Two-electron density-matrix bounds for quartet BSi, (7e, 8o)

The bond length is set to 1.91 Å. H is the Coulomb Hamiltonian of 7 electrons in the 8 natural orbitals of a ⁴A₂ CASSCF/cc-pVDZ solution, with 6 inner orbitals (4 a₁, 1 b₁, 1 b₂) kept full. This finite model is defined by its integrals in double precision, and its lower bounds say nothing about the continuum.

Orbitals (C2v labels; main atomic weights):
1 (a₁): σ; Si 3s 52%, B 2s 29%
2 (a₁): mixed σ; Si 3p 39%, Si 3s 32%
3 (a₁): σ on B; B 2p 58%, B 2s 25%
4 (b₁), 5 (b₂): π; Si 3p 55%, B 2p 44%
6 (b₁), 7 (b₂): π*; B 2p 52%, Si 3p 45%
8 (a₁): σ*; Si 3p 41%, B 2p 25%, B 2s 16%

The determinant Φ with occupations |22111000⟩ and unpaired spins up lies at −313.4564 hartree. E is H's lowest quartet eigenvalue, in millihartree (mEh) from there, and −E will be called the correlation energy. How closely does each positivity condition bound E, and what does it forbid?

Energy bounds are rounded outwards (lower ones down, upper ones up). The gaps and percentages that follow come from the printed numbers, and are rounded down where marked ≥.

⟨H⟩ is linear in the one- and two-electron density matrices (the moments), so its minimum under conditions that every state obeys is a lower bound, here certified in interval arithmetic. The minimizing moments are called the optimum. With annihilators a, occupations n = a†a and their total N, ⟨B†B⟩ ≥ 0 for any linear combination B of monomials aa (D), a†a† (Q) or a†a (G). For aaa (T1) or a†aa (T2), the three-electron terms cancel in ⟨B†B + BB†⟩ ≥ 0. With S_z = S = 3/2, the sum rules are ⟨X(N↑ − 5)⟩ = ⟨X(N↓ − 2)⟩ = ⟨XS₊⟩ = 0 for X = 1 or a†a. They fix 10 ↑↑, 10 ↑↓ and 1 ↓↓ electron pairs, and 3, 18 and 15 hole pairs. The 876 distinct moments fill blocks of these sizes.
operators | A₁ | A₂ | B₁ | B₂
D, Q, ΔS_z = 0 | 24 | 8 | 16 | 16
D, Q, ΔS_z = ±1 | 8 | 4 | 8 | 8
G, ΔS_z = 0 | 48 | 16 | 32 | 32
G, ΔS_z = ±1 | 24 | 8 | 16 | 16
T1, ΔS_z = ±1/2 | 64 | 48 | 56 | 56
T1, ΔS_z = ±3/2 | 12 | 16 | 14 | 14
T2, ΔS_z = ±1/2 | 224 | 144 | 184 | 184
T2, ΔS_z = ±3/2 | 64 | 48 | 56 | 56

H couples Φ by V = 56 mEh to a function with occupations |21201100⟩ that lies Δ = 386 above it, so those two alone reach about Δ/2 − √(V² + Δ²/4) = −8.0. Full CI (352 ⁴A₂ functions) gives a state Ψ with the leading weights |22111000⟩ 0.909, |21201100⟩ 0.011, |21210010⟩ 0.011, |22100110⟩ 0.0096, |20111020⟩ 0.0065, |20111200⟩ 0.0065 and occupations 1.973, 1.915, 1.011, 0.981, 0.981, 0.055, 0.055, 0.029. Ψ proves E ≤ −67.164 and is numerically exact, so a lower bound's gap to that is its own slack. Among cheaper upper bounds, CISD (83 functions) gives −62.9, CISDT (220 functions) gives −65.74 and CISDTQ (330 functions) gives −67.150, with excitations counted by orbital occupations.

In the ladder, Pauli caps each spin orbital at one electron. An eigenvalue is the least value of a condition's mean square over B with coefficients of norm 1, and the last column has those below −10⁻⁵ of the next two conditions, at each optimum.
conditions | E ≥ | gap | gap over −E | seconds | eigenvalues
D | −2321 | 2253.836 | 3356% | 0.5 | Q −2.4, G −9.6
D+Pauli | −1532 | 1464.836 | 2181% | 0.4 | Q −0.90, G −3.9
DQ | −515 | 447.836 | 667% | 0.5 | G −1.2, T1 −0.38
DG | −84.40 | 17.236 | 26% | 0.6 | Q −0.021, T1 −0.025
DQG | −78.31 | 11.146 | 17% | 0.9 | T1 −0.019, T2 −0.021
DQG+T1 | −72.49 | 5.326 | 7.9% | 1.6 | T2 −0.0068
DQG+T2 | −67.615 | 0.451 | 0.67% | 10 | T1 −0.00029
DQG+T1+T2 | −67.599 | 0.435 | 0.65% | 11 | –

D alone lets orbital 2 [mixed σ] hold 3.34 electrons, and Pauli closes 35% of the D gap.

The D+Pauli optimum violates Q, for example on orbitals 2 [mixed σ] and 3 [σ on B]. For B = a†₂↑a†₃↑, B†B = (1−n₂↑)(1−n₃↑) = 1 − n₂↑ − n₃↑ + n₂↑n₃↑ has the rounded mean 0.000 in Ψ, but −0.664 in that optimum. In all, Q closes 69% of the D+Pauli gap. Imposing this inequality alone gives E ≥ −1522, or 1.0% of the gain from Q. All of Q on these 2 orbitals gives E ≥ −1516, or 1.6% of that gain.

The DQ optimum violates G, for example on orbitals 4 [π] and 6 [π*]. Take B₁ = a†₆↑a₄↓ and B₂ = a†₄↑a₆↓.
rounded mean of | Ψ | DQ
B₁†B₁ = n₄↓(1−n₆↑) = n₄↓ − n₄↓n₆↑ | 0.002 | −0.126
B₂†B₂ = (1−n₄↑)n₆↓ = n₆↓ − n₄↑n₆↓ | 0.000 | −0.143
B₁†B₂ = a†₄↓a₆↑a†₄↑a₆↓ = −a†₄↑a†₄↓a₆↓a₆↑ | 0.000 | 0.424
The last column's −0.143 for B₂ is already impossible, and the cross term makes it worse. For B = B₁ − B₂, ⟨B†B⟩ = −0.126 − 0.143 − 2×0.424 = −1.117, against 0.002 in Ψ. In all, G closes 98% of the DQ gap. Imposing this 2×2 block alone gives E ≥ −504, or 2.5% of the gain from G. All of G on these 2 orbitals gives E ≥ −499, or 3.7% of that gain.

The DG optimum violates Q, for example on orbitals 4, 5 [π] and 6, 7 [π*]. Take B₁ = a†₆↑a†₇↑ and B₂ = a†₄↑a†₅↑.
rounded mean of | Ψ | DG
B₁†B₁ = (1−n₆↑)(1−n₇↑) = 1 − n₆↑ − n₇↑ + n₆↑n₇↑ | 0.920 | 0.899
B₂†B₂ = (1−n₄↑)(1−n₅↑) = 1 − n₄↑ − n₅↑ + n₄↑n₅↑ | 0.011 | 0.005
B₁†B₂ = a₇↑a₆↑a†₄↑a†₅↑ = a†₄↑a†₅↑a₇↑a₆↑ | 0.096 | 0.109
In the last column the cross term's size exceeds the Cauchy–Schwarz limit √(0.899×0.005) = 0.067. For B = B₁ − 6B₂, ⟨B†B⟩ = 0.899 + 36×0.005 − 12×0.109 = −0.229, against 0.164 in Ψ. In all, Q closes 35% of the DG gap. Imposing this 2×2 block alone gives E ≥ −84.37, or 0.5% of the gain from Q. All of Q on these 4 orbitals gives E ≥ −84.26, or 2.3% of that gain.

The DQG optimum violates T1, for example on orbitals 1 [σ], 4, 5 [π] and 6, 7 [π*]. Take B₁ = a₅↑a₄↑a₁↓ and B₂ = a₇↑a₆↑a₁↓ (braces are anticommutators).
rounded mean of | Ψ | DQG
{B₁†, B₁} = n₁↓n₄↑n₅↑ + (1−n₁↓)(1−n₄↑)(1−n₅↑) = 1 − n₁↓ − n₄↑ − n₅↑ + n₁↓n₄↑ + n₁↓n₅↑ + n₄↑n₅↑ | 0.937 | 0.929
{B₂†, B₂} = n₁↓n₆↑n₇↑ + (1−n₁↓)(1−n₆↑)(1−n₇↑) | 0.016 | −0.001
{B₁†, B₂} = [n₁↓ + (1−n₁↓)]a†₄↑a†₅↑a₇↑a₆↑ = a†₄↑a†₅↑a₇↑a₆↑ | 0.096 | 0.105
The last column's −0.001 for B₂ is already impossible, and the cross term makes it worse. For B = B₁ − 6B₂, ⟨B†B + BB†⟩ = 0.929 − 36×0.001 − 12×0.105 = −0.367, against 0.361 in Ψ. In all, T1 closes 52% of the DQG gap. Imposing this 2×2 block alone gives E ≥ −78.10, or 3.6% of the gain from T1. All of T1 on these 5 orbitals gives E ≥ −78.08, or 4.0% of that gain.

The DQG optimum violates T2, for example on orbitals 1 [σ], 4, 5 [π] and 6, 7 [π*]. Take B₁ = a†₇↑a₄↑a₁↓ and B₂ = a†₅↑a₆↑a₁↓.
rounded mean of | Ψ | DQG
{B₁†, B₁} = n₁↓n₄↑(1−n₇↑) + (1−n₁↓)(1−n₄↑)n₇↑ = n₇↑ + n₁↓n₄↑ − n₁↓n₇↑ − n₄↑n₇↑ | 0.927 | 0.921
{B₂†, B₂} = n₁↓(1−n₅↑)n₆↑ + (1−n₁↓)n₅↑(1−n₆↑) | 0.021 | 0.007
{B₁†, B₂} = −[n₁↓ + (1−n₁↓)]a†₄↑a†₅↑a₇↑a₆↑ = −a†₄↑a†₅↑a₇↑a₆↑ | −0.096 | −0.105
In the last column the cross term's size exceeds the Cauchy–Schwarz limit √(0.921×0.007) = 0.080. For B = B₁ + 7B₂, ⟨B†B + BB†⟩ = 0.921 + 49×0.007 − 14×0.105 = −0.206, against 0.612 in Ψ. In all, T2 closes 96% of the DQG gap. Imposing this 2×2 block alone gives E ≥ −78.29, or 0.2% of the gain from T2. All of T2 on these 5 orbitals gives E ≥ −77.98, or 3.1% of that gain.

The DQG+T1 optimum violates T2, for example on orbitals 1 [σ], 2 [mixed σ] and 3 [σ on B]. Take B₁ = a†₃↑a₂↓a₁↓ and B₂ = a†₂↑a₂↓a₁↓.
rounded mean of | Ψ | DQG+T1
{B₁†, B₁} = n₁↓n₂↓(1−n₃↑) + (1−n₁↓)(1−n₂↓)n₃↑ = n₃↑ + n₁↓n₂↓ − n₁↓n₃↑ − n₂↓n₃↑ | 0.0063 | 0.0140
{B₂†, B₂} = n₁↓(1−n₂↑)n₂↓ + (1−n₁↓)n₂↑(1−n₂↓) | 0.0046 | 0.0009
{B₁†, B₂} = −[n₁↓n₂↓ − (1−n₁↓)(1−n₂↓)]a†₂↑a₃↑ = (1 − n₁↓ − n₂↓)a†₂↑a₃↑ | 0.0031 | 0.0068
In the last column the cross term's size exceeds the Cauchy–Schwarz limit √(0.0140×0.0009) = 0.0035. For B = B₁ − 2B₂, ⟨B†B + BB†⟩ = 0.0140 + 4×0.0009 − 4×0.0068 = −0.0096, against 0.0123 in Ψ. In all, T2 closes 92% of the DQG+T1 gap. Imposing this 2×2 block alone gives E ≥ −72.46, or 0.6% of the gain from T2. All of T2 on these 3 orbitals gives E ≥ −72.45, or 0.8% of that gain.

The optima's moments, here and above, are uncertified. In this selection, n with no arrow counts both spins, and S is an orbital's spin.
rounded mean of | Ψ | DQG+T1+T2 | DQG+T1 | DQG | DQ
n₁ | 1.973 | 1.972 | 1.966 | 1.958 | 1.262
n₂ | 1.915 | 1.912 | 1.891 | 1.869 | 1.136
n₃ | 1.011 | 1.011 | 1.008 | 1.013 | 0.839
n₄, n₅ | 0.981 | 0.981 | 0.981 | 0.985 | 0.976
n₆, n₇ | 0.055 | 0.057 | 0.070 | 0.076 | 0.732
n₈ | 0.029 | 0.029 | 0.032 | 0.040 | 0.346
a†₆↑a†₆↓a₂↓a₂↑ | −0.077 | −0.078 | −0.084 | −0.086 | −0.395
a†₈↑a†₈↓a₂↓a₂↑ | −0.043 | −0.043 | −0.047 | −0.050 | −0.106
a†₈↑a†₈↓a₁↓a₁↑ | −0.033 | −0.034 | −0.044 | −0.059 | 0.079
S₄·S₅ | 0.234 | 0.233 | 0.229 | 0.222 | 0.127
S₃·S₄ | 0.232 | 0.232 | 0.225 | 0.215 | 0.086

So −67.599 ≤ E ≤ −67.164. CISD provably holds at least 62.9/78.31 ≥ 80.3% of the correlation energy by DQG, and 62.9/67.599 ≥ 93.0% by DQG+T1+T2.